The ground-state spin of Cr₉ as a triangle of triangles

All 9 sites are Cr³⁺ (s = 3/2). H = Σ J Sᵢ·Sⱼ over 12 bonds (model values, cm⁻¹):
J = 20 on 6–7
J = 12 on 1–2, 1–9, 2–3, 3–4, 4–5, 5–6, 7–8, 8–9
J = 10 on 1–3, 4–6, 7–9
Without diagonalizing, which total spin from 1/2 to 27/2 has the least energy E(S)? M is the total Sᶻ.

Bounds are rounded outwards (lower ones down, upper ones up) unless marked “about”. Differences and the percentage come from the printed bounds.

Lieb–Mattis fails on the loop 1–2–3–1, with its 3 antiferromagnetic bonds. A best collinear state turns 2, 4, 6, 9 down and frustrates 1–3, 4–6, 7–8, for an energy −328.5 + 2×72 = −184.5 and |M| = 3/2.

S(A) sums the spins on the sites A, and a ⊗ b → c gives the sizes of two spins and of their sum. In a coupled state Sᵢ acts as gᵢS(A) (projection theorem), with g = 1 at first. Joining A to B adds the energy K times the product S(A)·S(B), where K = Σ J gᵢgⱼ over the bonds between them:
  Align S(1,8) to 3: g = 1/2.
  Align S(3,5) to 3: g = 1/2.
  S(3,5) with S₄, 3 ⊗ 3/2 → 3/2: product (3.75 − 12 − 3.75)/2 = −6, K = 2×12×(1/2) = 12, energy −72; g scales by (12 − 6)/3.75 = 8/5 and −3/5.
  S₆ with S₇, 3/2 ⊗ 3/2 → 0: product (0 − 3.75 − 3.75)/2 = −3.75, K = 20, energy −75.
  S(1,8) with S₉, 3 ⊗ 3/2 → 3/2: product (3.75 − 12 − 3.75)/2 = −6, K = 2×12×(1/2) = 12, energy −72; g scales by (12 − 6)/3.75 = 8/5 and −3/5.
  S(1,8,9) with S(3,4,5), 3/2 ⊗ 3/2 → 2: product (6 − 3.75 − 3.75)/2 = −0.75, K = 10×(4/5)×(4/5) = 6.4, energy −4.8; g scales by 1/2 and 1/2.
  S(1,3,4,5,8,9) with S₂, 2 ⊗ 3/2 → 1/2: product (0.75 − 6 − 3.75)/2 = −4.5, K = 2×12×(2/5) = 9.6, energy −43.2.
So min E ≤ −2×72 − 75 − 4.8 − 43.2 = −267, with S = 1/2 carried by S(1…5,8,9). A matrix-product state certifies E(1/2) ≤ −289.21. Any sector with a lower bound above that is out.

Split H − 41M into solvable pieces, whose minima add up to a lower bound. M′ is a piece's own M:
  2 S₁·S₂ − 4M′ is least at 3/2 ⊗ 3/2 → 1: 2×(−2.75) − 4×1 = −9.5; likewise S₂·S₃
  12 S₁·S₉ − 12M′ is least at 3/2 ⊗ 3/2 → 0: 12×(−3.75) − 12×0 = −45; likewise S₃·S₄
  2 S₄·S₅ − 4M′ is least at 3/2 ⊗ 3/2 → 1: 2×(−2.75) − 4×1 = −9.5; likewise S₈·S₉
  2 S₅·S₆ − 4M′ is least at 3/2 ⊗ 3/2 → 1: 2×(−2.75) − 4×1 = −9.5; likewise S₇·S₈
  20 S₆·S₇ − 12M′ is least at 3/2 ⊗ 3/2 → 0: 20×(−3.75) − 12×0 = −75
  5 S(1,2,3)² − 25M′ is least at spin 3/2: 5×3.75 − 25×(3/2) = −18.75
  5 S(4,5,6)² − 25M′ is least at spin 3/2: 5×3.75 − 25×(3/2) = −18.75; likewise S(7,8,9)²
Bonds in several pieces get their full J: 10 + 2 = 12 on 1–2, 4–5, 5–6 (and bonds equivalent by symmetry). The pieces' fields total 25 + 12 + 4 = 41 on 1, 3, 4, 6, 7, 9; 25 + 2×4 = 33 on 2, 5, 8. The field missing on single spins costs at most 3×8×(3/2) = 36. Subtract the squares' s(s+1) terms, 168.75. The sum is −2×9.5 − 2×45 − 2×9.5 − 2×9.5 − 75 − 18.75 − 2×18.75 − 36 − 168.75 = −483, so at M = S, E(S) ≥ −483 + 41S. That reaches −289.21 at S ≈ 4.73, and excludes S ≥ 11/2.

A moment bound minimizes ⟨H⟩ requiring only ⟨O†O⟩ ≥ 0 for spin polynomials O of a given degree (at degree 3, scalars and vectors on connected sites), and that S² acts as S(S+1) in the moments used. Optimality adds two facts about a sector's lowest state: ⟨[H, Sᵢ·Sⱼ×Sₖ]⟩ = 0, and ⟨[O, [H, O]]⟩ ≥ 0 for O = Σ c Sᵢ·Sⱼ. Certified bounds on E(S) (costs are for S = 1/2), with a dash where one wasn't run:
S | multiplets | degree 1 (20 moments, <0.1 s) ≥ | degree 2 (366, 0.1 s) ≥ | + optimality (366, 0.3 s) ≥ | + degree 3 (1265, 1 s) ≥ | trial ≤
1/2 | 2400 | −356.76 | −295.44 | −294.78 | −292.17 | −289.21
3/2 | 4269 | −349.76 | −288.43 | −287.88 | −285.29 | −282.14
5/2 | 5256 | −338.09 | −276.44 | – | – | –
7/2 | 5300 | −321.77 | −259.37 | – | – | –
9/2 | 4600 | −300.77 | −237.09 | – | – | –
The spins not listed are already excluded.

Degree 1 removes none; degree 2 removes S = 3/2 to 9/2. E(1/2) is enclosed to 2.96 cm⁻¹ (1.0% of 289.21). So the ground state has S = 1/2, and not the collinear 3/2. The lowest level of another spin lies between −285.29 + 289.21 = 3.92 and −282.14 + 292.17 = 10.03 cm⁻¹ higher. In H − hM, no higher spin crosses before h = 3.92 cm⁻¹, about 4.2 T at g = 2 (0.9337 cm⁻¹ per tesla).

Uncertified, symmetrized ⟨Sᵢ·Sⱼ⟩ at S = 1/2 in the last relaxation (trial state in brackets), for one bond of each symmetry class: −2.18 (−1.95) on 1–2, −0.14 (−0.54) on 1–3, −2.95 (−2.98) on 1–9, −2.37 (−2.42) on 4–5, −0.04 (0.42) on 4–6, −1.91 (−2.14) on 5–6, −3.19 (−3.23) on 6–7.